Hydrogen in a lens-shaped cavity and an electric field

Hard paraboloids keep an electron to r + z < 3 and r − z < 8, with H = −½∇² − 1/r − 0.2z, in atomic units. Enclose E, the lowest level with L_z = 2, in the 3D continuum.

Bounds are rounded outwards (lower ones down, upper ones up), as are the least and greatest ratios before they are added. Gaps come from the printed numbers.

The cavity runs from z = −4 to 1.5, so the free atom gives E ≥ −1/18 − 0.3.

With ξ = r + z, η = r − z and ψ = (x + iy)² f(ξ)g(η), r(H − ε)ψ/ψ = α(ξ) + β(η) − 1, where
  αf = −ξf″ − 3f′ + (−0.05ξ² − ½εξ)f,
  βg = −ηg″ − 3g′ + (0.05η² − ½εη)g.
For positive f and g that vanish at the wall, min α + min β ≥ 1 proves E ≥ ε, and max α + max β ≤ 1 proves E ≤ ε, since (H − ε)ψ/ψ then has one sign (Barta). Put ξ = 3t in f and η = 8t in g, with derivatives in t from now on. When a quotient's numerator and denominator are expanded in t^j(1 − t)^(n − j), it is a weighted mean of the ratios of their coefficients.

At ε = 1:
  αf = −(1/3)t f″ − f′ − (1.5t + 0.45t²)f, and a finite α needs f″(1) = −3f′(1),
  f = (1 − t)(10 − 5t − 2t² + t³) = 10 − 15t + 3t² + 3t³ − t⁴,
  α = (15 − 8t − 5t² + 5.25t³ − 0.6t⁴ − 0.45t⁵)/(10 − 5t − 2t² + t³),
  with ratios 15/10 ≈ 1.5000, 67/45 ≈ 1.4889, 113/78 ≈ 1.4487, 92.25/65 ≈ 1.4192, 37.9/26 ≈ 1.4577, 6.2/4 ≈ 1.5500.
  βg = −0.125t g″ − 0.375g′ − (4t − 3.2t²)g, and a finite β needs g″(1) = −3g′(1),
  g = (1 − t)(3 + 4t − 7t² + t³ + t⁴) = 3 + t − 11t² + 8t³ − t⁵,
  β = (−0.375 − 1.375t − 10.775t² + 36.425t³ − 26.4t⁴ − 0.8t⁵ + 3.2t⁶)/(3 + 4t − 7t² + t³ + t⁴),
  with ratios −0.375/3 ≈ −0.1250, −3.625/22 ≈ −0.1648, −23.275/58 ≈ −0.4013, −27.925/73 ≈ −0.3825, −1.15/47 ≈ −0.0245, 3.45/15 ≈ 0.2300, −0.1/2 ≈ −0.0500.
Since 1.419 − 0.402 > 1, E ≥ 1.

At ε = 1.2:
  αf = −(1/3)t f″ − f′ − (1.8t + 0.45t²)f,
  f = (1 − t)(5 − 2t − 2t² + t³) = 5 − 7t + 3t³ − t⁴,
  α = (7 − 2t − 6.65t² + 4.5t³ − 0.9t⁴ − 0.45t⁵)/(5 − 2t − 2t² + t³),
  with ratios 7/5 ≈ 1.400, 33/23 ≈ 1.435, 55.35/40 ≈ 1.384, 42.55/33 ≈ 1.289, 15.15/13 ≈ 1.165, 1.5/2 ≈ 0.750.
  βg = −0.125t g″ − 0.375g′ − (4.8t − 3.2t²)g,
  g = (1 − t)(2 + 6t − 6t² − 5t³ + 7t⁴ − 2t⁵) = 2 + 4t − 12t² + t³ + 12t⁴ − 9t⁵ + 2t⁶,
  β = (−1.5 + 0.9t − 13.775t² + 20.625t³ + 16.8t⁴ − 49.6t⁵ + 32t⁶ − 6.4t⁷)/(2 + 6t − 6t² − 5t³ + 7t⁴ − 2t⁵),
  with ratios −1.5/2 ≈ −0.750, −9.6/20 ≈ −0.480, −39.875/72 ≈ −0.554, −87.25/125 ≈ −0.698, −72.95/117 ≈ −0.624, −31.2/61 ≈ −0.511, −8.275/17 ≈ −0.487, −0.95/2 ≈ −0.475.
Since 1.44 − 0.47 < 1, E ≤ 1.2.

Polynomials fitted to flatten α and β do better, and are checked exactly. Numerical solutions guide the fits and each ε. The ranges are taken at ε ≈ E, and gaps are relative to the rise 1.16 above the free level. Degree 2 gave no enclosure.
degree | range of α | range of β | lower | upper | relative gap | seconds
3 | 0.38 | 1.2 | 1.00 | 1.73 | 0.63 | 0.2
4 | 0.016 | 0.13 | 1.069 | 1.137 | 0.059 | 0.2
6 | 4.6e-4 | 0.023 | 1.0969 | 1.1064 | 0.0082 | 0.1
8 | 5.0e-6 | 0.0015 | 1.10102 | 1.10164 | 5.3e-4 | 0.1
11 | 6.7e-10 | 7.0e-6 | 1.1013206 | 1.1013235 | 2.5e-6 | 0.2
15 | 1.9e-14 | 2.3e-9 | 1.10132203692 | 1.10132203784 | 7.9e-10 | 0.3
α and β approach the separation constants 1.397 and −0.397 (uncertified).

Varying the coefficient of z:
coefficient of z | lower | upper
0.2 | 0.450940 | 0.450941
0 | 0.799024 | 0.799025
−0.2 | 1.101322 | 1.101323
−0.4 | 1.351505 | 1.351506
E is concave in that coefficient, so at −0.2 the chords give −1.52 ≤ ⟨z⟩ ≤ −1.25.